A moment hierarchy for spins 1/2 on a ring of 5 linked tetrahedra

All 20 sites have spin s = 1/2. H = Σ J Sᵢ·Sⱼ over 35 bonds:
J = 1 on the path 1–2–…–20, 1–3, 1–4, 1–20, 2–4, 5–7, 5–8, 6–8, 9–11, 9–12, 10–12, 13–15, 13–16, 14–16, 17–19, 17–20, 18–20
It has 1,048,576 states and 320 site symmetries. Enclose its ground-state energy E₀.

Bounds are rounded outwards (lower ones down, upper ones up). Gaps and percentages come from the printed bounds.

Luttinger–Tisza. As a matrix, J + diag(μ) ⪰ 0 for μ = 2 on {1,4,5,8,9,12,13,16,17,20} and 1 on {2,3,6,7,10,11,14,15,18,19}. Then H + ½Σ μSᵢ² is a sum of squares, and E₀ ≥ −½Σ μ s(s+1) = −½(10×2×0.75 + 10×1×0.75) ≥ −11.2500. With s² instead, unentangled states have ⟨H⟩ ≥ −3.7500.

Or split H into solvable pieces and their symmetry images, and add up the minima. S(A) sums the spins on the sites A:
  0.5 S(1,2,3,4)² ≥ 0; likewise S(5,6,7,8)², S(9,10,11,12)², S(13,14,15,16)² and S(17,18,19,20)²
  S₁·S₂₀ ≥ −(1/2)×(1/2 + 1) = −0.75; likewise S₄·S₅, S₈·S₉, S₁₂·S₁₃ and S₁₆·S₁₇
Subtract the squares' s(s+1) terms, 10×0.75 = 7.5. So E₀ ≥ −5×0.75 − 7.5 = −11.25.

Singlets on 1–4, 2–3, 5–8, 6–7, 9–12, 10–11, 13–16, 14–15, 17–19, 18–20 give E₀ ≤ −10×0.75 = −7.5.

Matrix-product states of spin 0 keeping 10 and 20 multiplets (1 s) certify E₀ ≤ −8.2650 and −8.26544. From below, minimize ⟨H⟩ over moments that obey ⟨O†O⟩ ≥ 0 for O in a growing span of operators, and two commutator conditions that any ground state meets. Quadratics are Sᵢ·Sⱼ, Sᵢ×Sⱼ and the symmetric traceless tensors SᵢᵃSⱼᵇ. Gaps are relative to the best trial energy, −8.26544:
  the identity and the 20 spins, which is Luttinger–Tisza with the best μ (15 moments, <0.1 s): E₀ ≥ −11.2500, gap 36%
  + quadratics on the 35 bonds (99 moments, <0.1 s): E₀ ≥ −8.3251, gap 0.72%
  + quadratics on 65 pairs within distance 2 (245 moments, 0.2 s): E₀ ≥ −8.3202, gap 0.66%
  + quadratics on all 190 pairs (558 moments, 1 s): E₀ ≥ −8.2922, gap 0.32%
  + ⟨[H, Sᵢ·Sⱼ×Sₖ]⟩ = 0 (558 moments, 0.9 s): E₀ ≥ −8.2837, gap 0.22%
  + ⟨[O†, [H, O]]⟩ ≥ 0 (558 moments, 3 s): E₀ ≥ −8.2669, gap 0.018%
  + Sᵢ(Sⱼ·Sₖ) and Sᵢ·Sⱼ×Sₖ on connected sites (1006 moments, 4 s): E₀ ≥ −8.26550, gap <0.001%
So −0.413275 ≤ E₀/20 ≤ −0.413272. Entanglement gains at least −3.75 + 8.26544 = 4.51544, and the enclosure's width, 0.00006, is 0.0013% of that.

The quadratics gain 2.9578 in reaching −8.2922. That bound falls to −8.3025 (under 1% of the gain lost) without Sᵢ·Sⱼ, falls to −8.3045 (under 1% of the gain lost) without Sᵢ×Sⱼ and falls to −8.2983 (under 1% of the gain lost) without the tensors.

Uncertified mean ⟨Sᵢ·Sⱼ⟩ in the last relaxation (trial state in brackets), for 115 of the 190 pairs:
  distance 1: 0.000 (0.000) on 20 pairs like 1–2, −0.452 (−0.452) on 5 pairs like 1–4, −0.452 (−0.452) on 5 pairs like 1–20, −0.750 (−0.750) on 5 pairs like 2–3
  distance 2: 0.191 (0.191) on 10 pairs like 1–5, 0.000 (0.000) on 20 pairs like 1–18
  distance 3: 0.000 (0.000) on 20 pairs like 1–6
  distance 4: 0.130 (0.130) on 10 pairs like 1–9
  distance 5: 0.000 (0.000) on 20 pairs like 1–10
The pieces' gap of 36% arises as the trial state's unrounded correlations give 0.5 S(1,2,3,4)² ≈ 0.30 against 0 and S₁·S₂₀ ≈ −0.45 against −0.75.

With ⟨H⟩ at most the trial energy, quadratics and commutators certify that in any ground state ⟨Sᵢ·Sⱼ⟩, averaged over the 20 pairs like 1–2, is in [−0.04, 0.001], which leaves its sign open. Likewise S(S+1) ≤ 0.1, so the total spin is 0.